Building a superpotential for the Hellmann pseudopotential, one function at a time

In the continuum in three dimensions, H = −½∇² + V(r) in atomic units, with V(r) = −1/r + 5e^(−2r)/r. Bound the lowest level E with ℓ = 0 and with ℓ = 1 by factorizing H. Errors are relative to the binding energy.

Bounds are rounded outwards (lower ones down, upper ones up). Errors come from the printed numbers, unless stated otherwise.

For ℓ = 0 and any φ(r), let A = d/dr − 1/r + φ. On reduced radial functions H = ½A†A + L, where L = V + ½(φ′ + 2φ/r − φ²), so E ≥ inf L (Barta), as A†A ≥ 0. If the solution of Au = 0 has a finite norm and energy, it gives the upper bound ⟨L⟩. Maximizing inf L is a convex problem. Of 26 candidate terms, each step adds the one that does best and can be rounded and proved in interval arithmetic, with near ties going to the shorter formula. A few of the others, picked by rank, are compared with it, using unrounded and uncertified optima. The tables give each step's bounds, L at a few radii, and the time to round and prove the lower bound. Errors are measured from the middle of the node count's interval.

1. Alone, r/(25 + r²) leaves an error of 19%. Using r e^(−0.2r) instead would make it 1.1 times as large, and using r e^(−0.04r²) instead would make it 1.2 times as large. With φ = 6r/(25 + r²), L = −1/r + 9/(25 + r²) − 24r²/(25 + r²)² + 5e^(−2r)/r ≥ −0.261, tightest at r ≈ 1.9 and 4.6. Here u = r (25 + r²)⁻³.
2. Adding e^(−r) removes 40% of the error. That gain would be 85% as large with r e^(−r²), 23% with r/(1 + r²) and 4.4% with 1/√r. With φ = 5.7r/(25 + r²) − 0.8e^(−r), L = −1/r + 8.55/(25 + r²) − 0.8e^(−r)/r + 0.4e^(−r) − 21.945r²/(25 + r²)² + 4.56r e^(−r)/(25 + r²) + 5e^(−2r)/r − 0.32e^(−2r) ≥ −0.244, tightest at r ≈ 1.5 and 4.9. Here u = r (25 + r²)^(−2.85) exp(−0.8e^(−r)).
3. Adding r e^(−0.2r) removes 71% of the error. That gain would be 94% as large with r/√(1 + r²), 72% with r/(1 + r²) and 48% with 1/√r. With φ = −20.8r/(25 + r²) − 1.62e^(−r) + 1.42r e^(−0.2r), φ′ = 20.8(5 + r)(r − 5)/(25 + r²)² + 1.62e^(−r) + 0.284(5 − r)e^(−0.2r) and L ≥ −0.2261, tightest at r ≈ 1.6, 2.7 and 5.1.

A validated node count gives −0.21878 < E < −0.21877.
step | lower | error | upper | error | L(0.8) | L(1.9) | L(3.2) | L(5) | L(9) | time
1 | −0.261 | 19% | −0.170 | 22% | 0.340 | −0.259 | −0.252 | −0.260 | −0.199 | 20 ms
2 | −0.244 | 12% | −0.2113 | 3.4% | 0.054 | −0.230 | −0.226 | −0.244 | −0.189 | 20 ms
3 | −0.2261 | 3.3% | u ∉ L² | – | −0.0960 | −0.2250 | −0.2252 | −0.2260 | −0.1745 | 80 ms

Refitting without one term multiplies the final unrounded error by 3.0 (r/(25 + r²)), 5.5 (e^(−r)) and 3.5 (r e^(−0.2r)).

For ℓ = 1, L = V + ½(φ′ + 4φ/r − φ²).

1. Alone, r/√(1 + r²) leaves an error of 5.1%. Using a constant instead would make it 1.6 times as large, and using r e^(−0.2r) instead would make it 1.8 times as large. With φ = 0.49r/√(1 + r²), L = −1/r + 1.225/√(1 + r²) − 0.12005r²/(1 + r²) − 0.245r²/(1 + r²)^(3/2) + 5e^(−2r)/r ≥ −0.1215, tightest at r ≈ 4.2. Here u = r² exp(−0.49√(1 + r²)).
2. Adding e^(−r) removes 75% of the error. That gain would be 85% as large with a constant. With φ = 0.466r/√(1 + r²) − 0.75e^(−r), L = −1/r + 1.165/√(1 + r²) − 0.108578r²/(1 + r²) − 0.233r²/(1 + r²)^(3/2) − 1.5e^(−r)/r + 0.375e^(−r) + 0.3495r e^(−r)/√(1 + r²) + 5e^(−2r)/r − 0.28125e^(−2r) ≥ −0.1171, tightest at r ≈ 2.0 and 5.3. Here u = r² exp(−0.466√(1 + r²) − 0.75e^(−r)).
3. Adding r e^(−0.04r²) removes 39% of the error. That gain would be 76% as large with a constant. With φ = 0.475r/√(1 + r²) − 0.7e^(−r) − 0.004r e^(−0.04r²), φ′ = 0.475/(1 + r²)^(3/2) + 0.7e^(−r) + 0.00016(2r² − 25)e^(−0.04r²) and L ≥ −0.11652, tightest at r ≈ 2.3, 5.1 and 9.2.

A validated node count gives −0.1156298 < E < −0.1156297.
step | lower | error | upper | error | L(1) | L(3.2) | L(5.2) | L(7.9) | L(10) | time
1 | −0.1215 | 5.1% | −0.1132 | 2.1% | 0.3962 | −0.1205 | −0.1213 | −0.1212 | −0.1211 | 20 ms
2 | −0.1171 | 1.3% | −0.115574 | 0.048% | 0.0028 | −0.1153 | −0.1170 | −0.1157 | −0.1145 | 40 ms
3 | −0.11652 | 0.77% | −0.115542 | 0.076% | 0.0339 | −0.11603 | −0.11651 | −0.11644 | −0.11645 | 80 ms

At step 3 the dual optimum (uncertified), the lowest-energy distribution that these terms can't rule out, puts probabilities 0.19, 0.57 and 0.24 at r ≈ 2.18, 5.39 and 9.11. Its ⟨r⟩ ≈ 5.67 and ⟨V⟩ ≈ −0.214 compare with the true 5.56 and −0.212.

These factorizations alone put the excitation energy between 0.094 and 0.111.